Free energy of the Ising ferromagnet on a two-dimensional net with coordination 3 and 5

The infinite net has sites A, B, C and D in each cell (x,y). The bonds are A–B, A–C, A–D(0,−1), B–D, B–D(1,0), C–D, C–D(1,0) and their translates, where a bare letter means cell 0. Each site has a spin + or −, and δᵢⱼ is 1 for equal spins and 0 otherwise. The Boltzmann weight has a factor 2^δᵢⱼ for each bond. Up to a shift of the energy's zero, that is H = −ΣJσᵢσⱼ with βJ = 0.347. Z sums these weights on a box of N sites with free boundaries. Bound p = lim (ln Z)/N, which is −βf per site.

Bounds are rounded outwards (lower ones down, upper ones up). Gaps and percentages come from the printed numbers.

Give the states +, − independent probabilities (2/11, 9/11) on A; (1/6, 5/6) on B and C; (1/10, 9/10) on D. By Gibbs–Bogoliubov, p is at least any state's entropy plus its mean log weight, here 0.4251 + 1.3114 ln 2, so p ≥ 1.3340.

Order the sites by y, then x, then letter, and write the weight as a product of one factor W per site, which depends on that site and on a few earlier ones, its shield. Summing over the last site turns its W into a number R(shield), and so on backwards, so each site multiplies Z by between min R and max R. Moving a positive factor from some sites in one W to their translates in another leaves p unchanged, and can make R more even. Each site is numbered 0, and its shield 1, 2, … is the first k of its list, but always includes those before the semicolon, with which it interacts.
A: D(0,−1); B(−1,0), C(−1,0), D(1,−1), D(2,−1), D(−1,0), D(3,−1), D(−2,0), D(4,−1), D(−3,0)
B: A; B(−1,0), C(−1,0), D(1,−1), D(2,−1), D(−1,0), D(3,−1), D(−2,0), D(4,−1), D(−3,0)
C: A; B, B(−1,0), C(−1,0), D(1,−1), D(2,−1), D(−1,0), D(3,−1), D(−2,0), D(4,−1)
D: C, B, C(−1,0), B(−1,0); D(−1,0), D(−2,0), D(1,−1), D(−3,0), D(2,−1), D(−4,0)
Shield states are listed up to reversing all spins.

With nothing moved, only the sites that interact with site 0 matter.
A: W = 2^δ₀₁, and R = 2 + 1 = 3 always.
B: W = 2^δ₀₁, and R = 2 + 1 = 3 always.
C: W = 2^δ₀₁, and R = 2 + 1 = 3 always.
D: W = 2^(δ₀₁ + δ₀₂ + δ₀₃ + δ₀₄), so R(++++) = 16 + 1 = 17, R(++−−) = R(+−+−) = R(+−−+) = 2×4 = 8, and otherwise R = 10.
Hence 3 × 3 × 3 × 8 ≤ e^(4p) ≤ 3 × 3 × 3 × 17, and 1.343 ≤ p ≤ 1.533.

At k = 2, move factors from 1,2 of B to 0,2 of A; 1,2 of C to 1,0 of B; 2,4 of D to 0,2 of B; 1,2 of D to 0,2 of C and 3,4 of D to 0,2 of C.
A: W = 2^δ₀₁ · (8/7)^δ₀₂, so R(++) = 16/7 + 1 = 23/7, R(+−) = 2 + 8/7 = 22/7.
B: W = 2^δ₀₁ · (7/8)^δ₁₂ · (9/8)^δ₀₁ · (7/5)^δ₀₂, so R(++) = 441/160 + 7/8 = 581/160, R(+−) = 9/4 + 7/5 = 73/20.
C: W = 2^δ₀₁ · (8/9)^δ₁₂ · (6/5)^(2δ₀₂), so R(++) = 64/25 + 8/9 = 776/225, R(+−) = 2 + 36/25 = 86/25.
D: W = 2^(δ₀₁ + δ₀₂ + δ₀₃ + δ₀₄) · (5/7)^δ₂₄ · (5/6)^(δ₁₂ + δ₃₄), so R(++++) = 500/63 + 125/252 = 2125/252, R(+++−) = R(+−++) = 20/3 + 5/3 = 25/3, R(++−+) = R(+−−−) = 100/21 + 25/21 = 125/21, R(++−−) = 2×25/9 = 50/9, R(+−+−) = 2×20/7 = 40/7, R(+−−+) = 2×4 = 8.
Hence 22/7 × 581/160 × 86/25 × 50/9 ≤ e^(4p) ≤ 23/7 × 73/20 × 776/225 × 2125/252, and 1.346 ≤ p ≤ 1.464.

At k = 4, move factors from 1,3 of C to 0,2 of A; 1,2 of C to 1,0 of B; 2,3 of D to 0,3 of B; 2,4 of D to 0,2 of B; 1,2 of D to 0,2 of C; 1,3 of D to 0,4 of C; 1,4 of D to 0,3 of C and 3,4 of D to 0,2 of C.
A: W = 2^δ₀₁ · (12/11)^δ₀₂, so R(+−++) = R(+−+−) = R(+−−+) = R(+−−−) = 2 + 12/11 = 34/11, and otherwise R = 35/11.
B: W = 2^δ₀₁ · (8/7)^δ₀₁ · (6/5)^(δ₀₂ + δ₀₃), so R(++++) = R(+++−) = 576/175 + 1 = 751/175, R(+−−+) = R(+−−−) = 16/7 + 36/25 = 652/175, and otherwise R = 138/35.
C: W = 2^δ₀₁ · (11/12)^δ₁₃ · (7/8)^δ₁₂ · (6/5)^(2δ₀₂ + δ₀₃ + δ₀₄), so R(++++) = 3.326 + 0.802 = 4.128, R(+++−) = 2.772 + 0.963 = 3.735, R(++−+) = 4.074, R(++−−) = 3.780, R(+−++) = 3.960, R(+−+−) = 3.784, R(+−−+) = 4.128, R(+−−−) = 4.074.
D: W = 2^(δ₀₁ + δ₀₂ + δ₀₃ + δ₀₄) · (5/6)^(δ₁₂ + δ₁₃ + δ₁₄ + δ₂₃ + δ₂₄ + δ₃₄), so R(++++) = 5.358 + 0.335 = 5.693, R(++−−) = R(+−+−) = R(+−−+) = 2×2.778 = 5.556, and otherwise R = 5.787.
Hence, rounding outwards, 34/11 × 652/175 × 3.734 × 5.555 ≤ e^(4p) ≤ 35/11 × 751/175 × 4.129 × 5.788, and 1.368 ≤ p ≤ 1.447.

Next, arbitrary moved factors are optimized for each side separately, the lower one by a local search. The upper bound is then the Markov entropy decomposition, which replaces the entropy per site by that of a site given its shield. Gaps are relative to Δ = p − 1.2997, the gain over uniformly random states, which is 0.113 at the midpoint of the best bounds.
k | shield states | p ≥ | p ≤ | gap/Δ | time
1 | 11 | 1.361 | 1.533 | 152% | 0.2 s
2 | 14 | 1.371 | 1.459 | 78% | 0.2 s
3 | 20 | 1.391 | 1.437 | 41% | 0.2 s
4 | 32 | 1.406 | 1.420 | 12% | 0.3 s
6 | 128 | 1.4114 | 1.4131 | 1.5% | 0.5 s
8 | 512 | 1.41198 | 1.41243 | 0.40% | 3 s
10 | 2,048 | 1.41214 | 1.41227 | 0.12% | 9 s

The Bethe approximation, 1.4027, lies 8.4% of Δ below the best lower bound. At k = 8, the upper bound is 1.533 with nothing moved, no better with one-site factors, 1.41486 with pairs, no better with triples and 1.41243 with four-site factors, as with all factors.

The local distribution that attains the k = 10 upper bound has, uncertified, ⟨δᵢⱼ⟩ = 0.697, against 0.749 in the product state. With the weight 2^(δᵢⱼ) changed to w^(δᵢⱼ), w = 100/51 gives p ≤ 1.38823 and w = 51/25 gives p ≤ 1.43654. As p is convex in ln w, with slope (7/4)⟨δᵢⱼ⟩, chords to p ≥ 1.41214 prove 0.689 ≤ ⟨δᵢⱼ⟩ ≤ 0.705, averaged over bonds. For the entropy s = p − (7/4)⟨δᵢⱼ⟩ ln(2) that means 0.556 ≤ s ≤ 0.577, out of ln 2 = 0.693.